Building Bazley's bound for ¹Σ⁺, ³Σ⁺ and ³Π in two electrons on charges 5/2 and 1 at R = 1.25 bohr

Two electrons move in the continuum around fixed point charges: X(1) and X(2) are a distance R apart, where R = 1.25. In atomic units Ĥ = h₁ + h₂ + 1/r₁₂, with h = −∇²/2 − (5/2)/r_X(1) − 1/r_X(2). Energies omit the Coulomb energy among the centres, (5/2)/1.25 = 2. The point group is C∞v, of whose rotations about the z axis only multiples of 45° are used to sort the states. In each of the sectors ¹Σ⁺ (totally symmetric), ³Σ⁺ and ³Π (transforming like x), the levels are E₀ ≤ E₁ ≤ …, with each multiplet counted once. Which configurations carry the lower bound on E₀?

Bounds are rounded outwards (lower ones down, upper ones up). Gaps and percentages come from the printed numbers.

The states of h below −0.31 are counted by the eigenvalues above 1 of its Birman–Schwinger kernel. Expanding that in 1300 Sturmians, with a bound on the rest, shows that eigenvalue number 31 is at most 0.911, so there are only 30: 10×σ + 6×π + 3×δ + φ. Gaussian orbitals |i⟩ approximate those, and 7×σ + 3×π + δ more, marked °, allow for correlation. Bounds on their residuals prove h ≥ Σ eᵢ|i⟩⟨i| − 0.31(1 − P), where P projects on all 45. These are the main ones used below, with their radius about the centre of charge, their mean inverse distance from each kind of centre (which shows where they sit) and their e:

orbital | √⟨r²⟩ | ⟨1/r_X(1)⟩ | ⟨1/r_X(2)⟩ | e
1σ | 0.749 | 2.48 | 0.86 | −3.948
2σ | 1.44 | 0.89 | 1.34 | −1.814
1π | 1.81 | 0.73 | 0.61 | −1.333
3σ | 2.35 | 0.69 | 0.44 | −1.186
4σ | 3.6 | 0.39 | 0.47 | −0.739
2π | 3.2 | 0.40 | 0.41 | −0.692
3π | 4.2 | 0.34 | 0.31 | −0.622
6σ | 4.9 | 0.33 | 0.24 | −0.570
7σ | 6.7 | 0.22 | 0.25 | −0.405
6π | 7.5 | 0.20 | 0.18 | −0.358
10σ | 8.3 | 0.19 | 0.15 | −0.335
11σ° | 4.1 | 0.50 | 0.85 | −0.141
7π° | 4.4 | 0.53 | 0.41 | −0.106
13σ° | 4.5 | 0.61 | 0.41 | −0.058
9π° | 1.3 | 1.74 | 0.77 | 1.675
15σ° | 1.5 | 1.03 | 1.36 | 1.707
16σ° | 1.2 | 1.71 | 1.41 | 2.133
17σ° | 1.1 | 4.26 | 0.81 | 3.019

Without repulsion a configuration has its bare energy, the sum of its e. A state with an electron outside P is only known to lie above −3.948 − 0.31 = −4.258, a ceiling on every bound from these orbitals. Bazley's projection restores part of the repulsion: by Cauchy–Schwarz, 1/r₁₂ is at least the operator that is (Q r₁₂ Q)⁻¹ on a set Q of configurations and 0 elsewhere, so that replacement lowers every level. A bound is set either by an eigenvalue of the matrix inside Q or by something left outside. Q starts from the lowest configuration. Each later step adds the lowest one outside if that holds the bound down, and otherwise the one that gains most at that step. The first few give a certificate: with their bare energies D on a diagonal and a rounded matrix M ≥ Q r₁₂ Q, completing squares in D + M⁻¹ − x leaves as many negative ones as there are eigenvalues below x. That is done with the exact M⁻¹ and shown rounded, without terms under 0.0005, and rounding M and x can leave it a little below the table's row for the same configurations. The conclusions use each table's last row, and not these short certificates.

¹Σ⁺ has 17·18/2 (σ⊗σ) + 9·10/2 (π⊗π) + 4·5/2 (δ⊗δ) + 1·2/2 (φ⊗φ) = 209 configurations. From above, 256 correlated Gaussians give −6.4966, which leaves 1.3994 to recover from bare (1σ)².

added to Q | its bare energy | bound set by | E₀ ≥ | recovered
(1σ)² | −3.948 − 3.948 = −7.896 | Q's matrix | −6.760 | 81.2%
1σ 3σ | −3.948 − 1.186 = −5.134 | Q's matrix | −6.736 | 82.9%
1σ 17σ° | −3.948 + 3.019 = −0.929 | Q's matrix | −6.716 | 84.3%
1σ 2σ | −3.948 − 1.814 = −5.762 | Q's matrix | −6.700 | 85.5%
1σ 13σ° | −3.948 − 0.058 = −4.006 | Q's matrix | −6.689 | 86.3%
1σ 6σ | −3.948 − 0.570 = −4.518 | Q's matrix | −6.678 | 87.0%
1σ 10σ | −3.948 − 0.335 = −4.283 | Q's matrix | −6.666 | 87.9%
all 209 |  | Q's matrix | −6.561 | 95.4%

For the first three, with x = −6.718:

rows of M | rows of M⁻¹, to four decimals | diagonal of D + M⁻¹ − x
0.881  −0.225  −0.120 | 1.1920  0.1344  0.1659 | 0.0140
−0.225  2.153  −0.128 | 0.1344  0.4833  0.0807 | 2.0673
−0.120  −0.128  0.966 | 0.1659  0.0807  1.0665 | 6.8555

The quadratic form is about 6.856(v₃ + 0.024v₁ + 0.012v₂)² + 2.066(v₂ + 0.064v₁)² + 0.0015v₁². Outside Q nothing is below 1σ 2σ at −5.762, so E₀ ≥ −6.718, against the table's −6.716.

³Σ⁺ has 17·16/2 (σ⊗σ) + 9·8/2 (π⊗π) + 4·3/2 (δ⊗δ) = 178 configurations. From above, 256 correlated Gaussians give −5.1103, which leaves 0.6517 to recover from bare 1σ 2σ.

added to Q | its bare energy | bound set by | E₀ ≥ | recovered
1σ 2σ | −3.948 − 1.814 = −5.762 | Q's matrix | −5.173 | 90.4%
1σ 4σ | −3.948 − 0.739 = −4.687 | Q's matrix | −5.165 | 91.6%
2σ 3σ | −1.814 − 1.186 = −3.000 | Q's matrix | −5.160 | 92.4%
1σ 11σ° | −3.948 − 0.141 = −4.089 | Q's matrix | −5.156 | 93.0%
1σ 15σ° | −3.948 + 1.707 = −2.241 | Q's matrix | −5.152 | 93.6%
1σ 7σ | −3.948 − 0.405 = −4.353 | Q's matrix | −5.148 | 94.2%
2σ 16σ° | −1.814 + 2.133 = 0.319 | Q's matrix | −5.144 | 94.8%
all 178 |  | Q's matrix | −5.116 | 99.1%

For the first three, with x = −5.161:

rows of M | rows of M⁻¹, to four decimals | diagonal of D + M⁻¹ − x
1.698  −0.349  −0.224 | 0.6071  0.0589  0.0458 | 0.0061
−0.349  3.526  0.094 | 0.0589  0.2896  −0.0049 | 0.7636
−0.224  0.094  2.849 | 0.0458  −0.0049  0.3548 | 2.5158

The quadratic form is about 2.516(v₃ + 0.018v₁ − 0.002v₂)² + 0.764(v₂ + 0.077v₁)² + 0.0007v₁². Outside Q nothing is below 1σ 3σ at −5.134, so E₀ ≥ −5.161, against the table's −5.160.

³Π has 17·9 (σ⊗π) + 9·4 (π⊗δ) + 4·1 (δ⊗φ) = 193 configurations. From above, 256 correlated Gaussians give −4.6937, which leaves 0.5873 to recover from bare 1σ 1π.

added to Q | its bare energy | bound set by | E₀ ≥ | recovered
1σ 1π | −3.948 − 1.333 = −5.281 | Q's matrix | −4.743 | 91.6%
1σ 3π | −3.948 − 0.622 = −4.570 | Q's matrix | −4.736 | 92.8%
1π 3σ | −1.333 − 1.186 = −2.519 | Q's matrix | −4.732 | 93.5%
1σ 7π° | −3.948 − 0.106 = −4.054 | Q's matrix | −4.728 | 94.2%
1σ 6π | −3.948 − 0.358 = −4.306 | Q's matrix | −4.724 | 94.8%
1σ 9π° | −3.948 + 1.675 = −2.273 | Q's matrix | −4.721 | 95.4%
3σ 9π° | −1.186 + 1.675 = 0.489 | Q's matrix | −4.720 | 95.5%
all 193 |  | Q's matrix | −4.699 | 99.1%

For the first three, with x = −4.732:

rows of M | rows of M⁻¹, to four decimals | diagonal of D + M⁻¹ − x
1.858  −0.496  −0.221 | 0.5617  0.0699  0.0406 | 0.0127
−0.496  3.961  0.041 | 0.0699  0.2612  0.0016 | 0.4232
−0.221  0.041  2.987 | 0.0406  0.0016  0.3378 | 2.5508

The quadratic form is about 2.551(v₃ + 0.016v₁ + 0.001v₂)² + 0.423(v₂ + 0.165v₁)² + 0.0005v₁². Outside Q nothing is below 1σ 2π at −4.640, so E₀ ≥ −4.732.

Taking out of the full Q every configuration with an orbital of one symmetry lowers the bounds by:

orbitals | ¹Σ⁺ | ³Σ⁺ | ³Π
σ | 1.335 (to bare (1σ)²) | 0.646 (to bare 1σ 2σ) | 0.582 (to bare 1σ 1π)
π | 0.041 | 0.007 | 0.582 (to bare 1σ 1π)
δ | 0.001 | under 0.001 | 0.006
φ | under 0.001 | unused | under 0.001

The full bounds took 31 s. In the vector that attains each (uncertified), the slack comes from the projected repulsion and from replacing h by e. Those two parts reach from the unrounded bound up to that vector's own true energy, and so need not add up to the gap to the Gaussians' upper bound. That gap is also given relative to the ionization energy (the ion's ground energy, from a separate trial function, less this level's upper bound: −3.947 + 6.496 = 2.549 for ¹Σ⁺, −3.947 + 5.110 = 1.163 for ³Σ⁺, −3.947 + 4.693 = 0.746 for ³Π).

sector | leading weights | true − projected repulsion | ⟨h₁ + h₂⟩ − bare | gap
¹Σ⁺ | (1σ)² 0.967, 1σ 2σ 0.013, 1σ 3σ 0.011 | 1.3014 − 1.2321 = 0.0693 | 0.0042 | 0.0644 (2.5%)
³Σ⁺ | 1σ 2σ 0.973, 1σ 4σ 0.013, 1σ 3σ 0.0046 | 0.6159 − 0.6117 = 0.0042 | 0.0035 | 0.0057 (0.49%)
³Π | 1σ 1π 0.930, 1σ 3π 0.052, 1σ 2π 0.0073 | 0.5295 − 0.5258 = 0.0037 | 0.0027 | 0.0053 (0.71%)